Choosing moments to bound the energy of an 11-site piece of the triangular lattice in the extended Hubbard model

The sites, with one orbital each, lie on a triangular grid:

   1           2
 3   4   5   6   7
   8   9  10
            11

The 17 nearest-neighbour bonds are 3–4–5–6–7, 8–9–10–11, 1–3, 1–4, 2–6, 2–7, 3–8, 4–8, 4–9, 5–9, 5–10 and 6–10. The Hamiltonian is H = −t Σ hᵢⱼ + U Σ nᵢ↑nᵢ↓ + V Σ (nᵢ − 1)(nⱼ − 1), where hᵢⱼ = Σσ (c†ᵢσ cⱼσ + h.c.) hops along a bond. Here t = −1, U = 8 and V = 2 on the bonds, so energies are in units of |t|.

E₀ is the lowest energy of this finite lattice model with 10 electrons. Which of 10 families of constraints raise a lower bound on it most cheaply?

Bounds are rounded outwards (lower ones down, upper ones up), and in the table of candidates, shares between 1.5% and 2% are rounded down. Unless stated otherwise, gaps and percentages come from the printed numbers.

The one-electron levels are −2.096, −1.936, −1.481, −1 (twice), −0.641, 0.165, 0.488, 1.476, 2.438 and 3.587, so 10 free electrons close a shell below a gap of 0.359, at a total of −15.03. With the interaction, the best determinant found, with Sᶻ = 1, gives E₀ ≤ −5.981, and a Lanczos vector of spin 0 over 213,444 determinants gives E₀ ≤ −7.276. Their difference, 1.295, serves as the correlation energy.

A ground state makes the matrix ⟨A†B⟩ positive semidefinite for A, B in any list of operators, and has ⟨A†(Σnᵢ − 10)⟩ = 0, so the least ⟨H⟩ under these conditions is a lower bound. The first list has 1, cᵢσ, nᵢ, nᵢ↑nᵢ↓, cᵢ↑cᵢ↓, the spins Sᵢ and their adjoints. Averaging over spin rotations and the symmetry (2↔7) leaves 341 unknown moments, and the bound is −16.185. No state has the optimal moments found. They make site 4 empty, single and double with probabilities p₀ = 0.012, p₁ = 0.988 and p₂ = 0.000, for which Cauchy–Schwarz limits √(⟨h₁₄⟩² + ⟨h₃₄⟩² + ⟨h₄₅⟩² + ⟨h₄₈⟩² + ⟨h₄₉⟩²) to √(8p₁)(√p₀ + √p₂) = 0.31, yet they have √(1.272² + 0.462² + 0.812² + 0.254² + 0.952²) = 1.86.

At site 3 the equations of motion are
  [c₃↑, H] = c₁↑ + c₄↑ + c₈↑ + 8n₃↓c₃↑ + φc₃↑,
  [n₃↓c₃↑, H] = 8n₃↓c₃↑ + φn₃↓c₃↑ + (n₃↓c₁↑ − S⁻₃c₁↓ + c†₁↓c₃↑c₃↓) + (n₃↓c₄↑ − S⁻₃c₄↓ + c†₄↓c₃↑c₃↓) + (n₃↓c₈↑ − S⁻₃c₈↓ + c†₈↓c₃↑c₃↓),
where φ = 2(n₁ − 1) + 2(n₄ − 1) + 2(n₈ − 1) is the potential of the other sites.
They suggest some of these 10 candidates, each taken together with adjoints, spin-rotated images and i ↔ j:
- Hubbard operators: nᵢ↓cᵢ↑ on the 11 sites
- bond hops: c†ᵢσ cⱼσ′ on the 17 bonds
- spin-dressed electrons: Sᶻᵢcⱼ↑ + S⁻ᵢcⱼ↓ on the 17 bonds
- charge-dressed electrons: nᵢcⱼ↑ on the 17 bonds
- pair-dressed holes: c†ⱼ↓cᵢ↑cᵢ↓ on the 17 bonds
- exchange operators: Sᵢ·Sⱼ on the 17 bonds
- assisted hops: Σσ (nᵢ,−σ − ½)c†ᵢσ cⱼσ on the 17 bonds
- distant spin dressings: Sᶻᵢcₖ↑ + S⁻ᵢcₖ↓ on the 17 pairs i, k two bonds apart
- two-site density matrices: ρ ⪰ 0 on the 17 bonds
- three-site density matrices: ρ ⪰ 0 on the 29 connected triples

Each round tries every candidate left. The table gives the share of the remaining gap that it closes, and in brackets the moments that it adds. Of those that close at least 2% and a third of the round's largest share, the best per added moment is kept. A row ends when its family is kept, and too large means over 3500 moments. We stop after five rounds. Figures for sets whose bounds aren't printed use unrounded values.

candidate | round 1 | round 2 | round 3 | round 4 | round 5
Hubbard operators | 51% (137) | 45% (90)
bond hops | 70% (787) | 61% (756) | 37% (756)
spin-dressed electrons | 0% (714) | 15% (667) | 18% (879) | 27% (779)
charge-dressed electrons | 42% (691) | 23% (644) | 40% (856) | 14% (756) | 23% (1348)
pair-dressed holes | 22% (659) | 4% (628) | 1.7% (879) | 5% (779) | 10% (1371)
exchange operators | 0% (361) | 1% (361) | <0.1% (361) | 1% (602) | 2% (503)
assisted hops | 38% (1514) | 25% (1467) | 15% (1452) | 27% (2024) | too large
distant spin dressings | 0% (685) | 4% (685) | 4% (872) | 7% (775) | 7% (1418)
two-site density matrices | 28% (47)
three-site density matrices | 63% (1902) | 49% (1855) | 40% (1810) | 29% (1550) | 25% (1331)

round | added | moments | largest block | seconds for the kept set | E₀ ≥ | gap/correlation energy
1 | two-site density matrices | 388 | 20 | 0.2 | −13.667 | 494%
2 | Hubbard operators | 478 | 20 | 0.2 | −10.815 | 273%
3 | bond hops | 1234 | 51 | 1.1 | −9.514 | 173%
4 | spin-dressed electrons | 2013 | 51 | 3.1 | −8.904 | 126%
5 | three-site density matrices | 3344 | 51 | 14 | −8.503 | 95%

The spin-dressed electrons work together with the two-site density matrices: they raise the bound by under 0.001 in round 1, but by 0.931 in round 2. Once the bond hops are in, the gain from charge-dressed electrons falls from 1.422 to 0.302. Leaving one family out of the final set multiplies its gap by 1.00 (two-site density matrices), 1.23 (Hubbard operators), 1.38 (bond hops), 1.30 (spin-dressed electrons) and 1.33 (three-site density matrices).

Here are some uncertified moments of the optima found, beside the symmetry-averaged trial state's. Some spin correlations are left out.

moment | round 1 | round 2 | round 5 | trial state
⟨n₁⟩ | 0.881 | 0.877 | 0.886 | 0.848
⟨n₂⟩ | 0.869 | 0.934 | 0.920 | 1.007
⟨n₃⟩ | 0.919 | 0.923 | 0.910 | 0.870
⟨n₄⟩ | 0.945 | 0.952 | 0.950 | 0.966
⟨n₅⟩ | 0.905 | 0.863 | 0.874 | 0.887
⟨n₆⟩ | 0.931 | 0.915 | 0.931 | 0.882
⟨n₈⟩ | 0.914 | 0.866 | 0.882 | 0.862
⟨n₁↑n₁↓⟩ | 0.022 | 0.035 | 0.029 | 0.021
⟨n₂↑n₂↓⟩ | 0.024 | 0.042 | 0.028 | 0.054
⟨n₃↑n₃↓⟩ | 0.037 | 0.063 | 0.051 | 0.034
⟨n₄↑n₄↓⟩ | 0.039 | 0.119 | 0.098 | 0.122
⟨n₅↑n₅↓⟩ | 0.015 | 0.071 | 0.062 | 0.070
⟨n₆↑n₆↓⟩ | 0.036 | 0.098 | 0.090 | 0.038
⟨n₈↑n₈↓⟩ | 0.025 | 0.066 | 0.051 | 0.037
⟨h₁₃⟩ | −0.962 | −0.789 | −0.640 | −0.363
⟨h₁₄⟩ | −0.959 | −0.902 | −0.799 | −1.030
⟨h₂₆⟩ | −0.818 | −0.697 | −0.661 | −0.289
⟨h₂₇⟩ | −0.966 | −0.847 | −0.548 | −1.049
⟨h₃₄⟩ | −0.570 | −0.529 | −0.436 | −0.475
⟨h₃₈⟩ | −1.038 | −0.965 | −0.837 | −0.891
⟨h₄₅⟩ | −0.916 | −0.840 | −0.781 | −0.568
⟨S₁·S₃⟩ | – | – | −0.165 | 0.077
⟨S₁·S₄⟩ | – | – | −0.255 | −0.373
⟨S₂·S₆⟩ | – | – | −0.157 | −0.004
⟨S₂·S₇⟩ | – | – | −0.126 | −0.656
⟨S₃·S₄⟩ | – | – | −0.018 | −0.061
⟨S₃·S₈⟩ | – | – | −0.273 | −0.396

With the multipliers checked in interval arithmetic, the families kept give −8.503 ≤ E₀ ≤ −7.276. For other values of V, here is the bracket with the first list and Hubbard operators, and the share of it that one more family closes. Families that would need 1800 moments or more in the original model are left out.

V | 0 | 1 | 4 | 8
E₀ ≤ | −6.239 | −6.668 | −10.083 | −35.724
E₀ ≥ | −8.822 | −10.058 | −17.572 | −45.340
bond hops | 14% | 31% | 64% | 38%
spin-dressed electrons | 62% | 42% | 7% | 3%
charge-dressed electrons | 21% | 36% | 61% | 57%
pair-dressed holes | 3% | 3% | 2% | 5%
exchange operators | 0% | 0% | 0% | 0%
distant spin dressings | 16% | 10% | 1% | 0.3%
two-site density matrices | 27% | 29% | 11% | 15%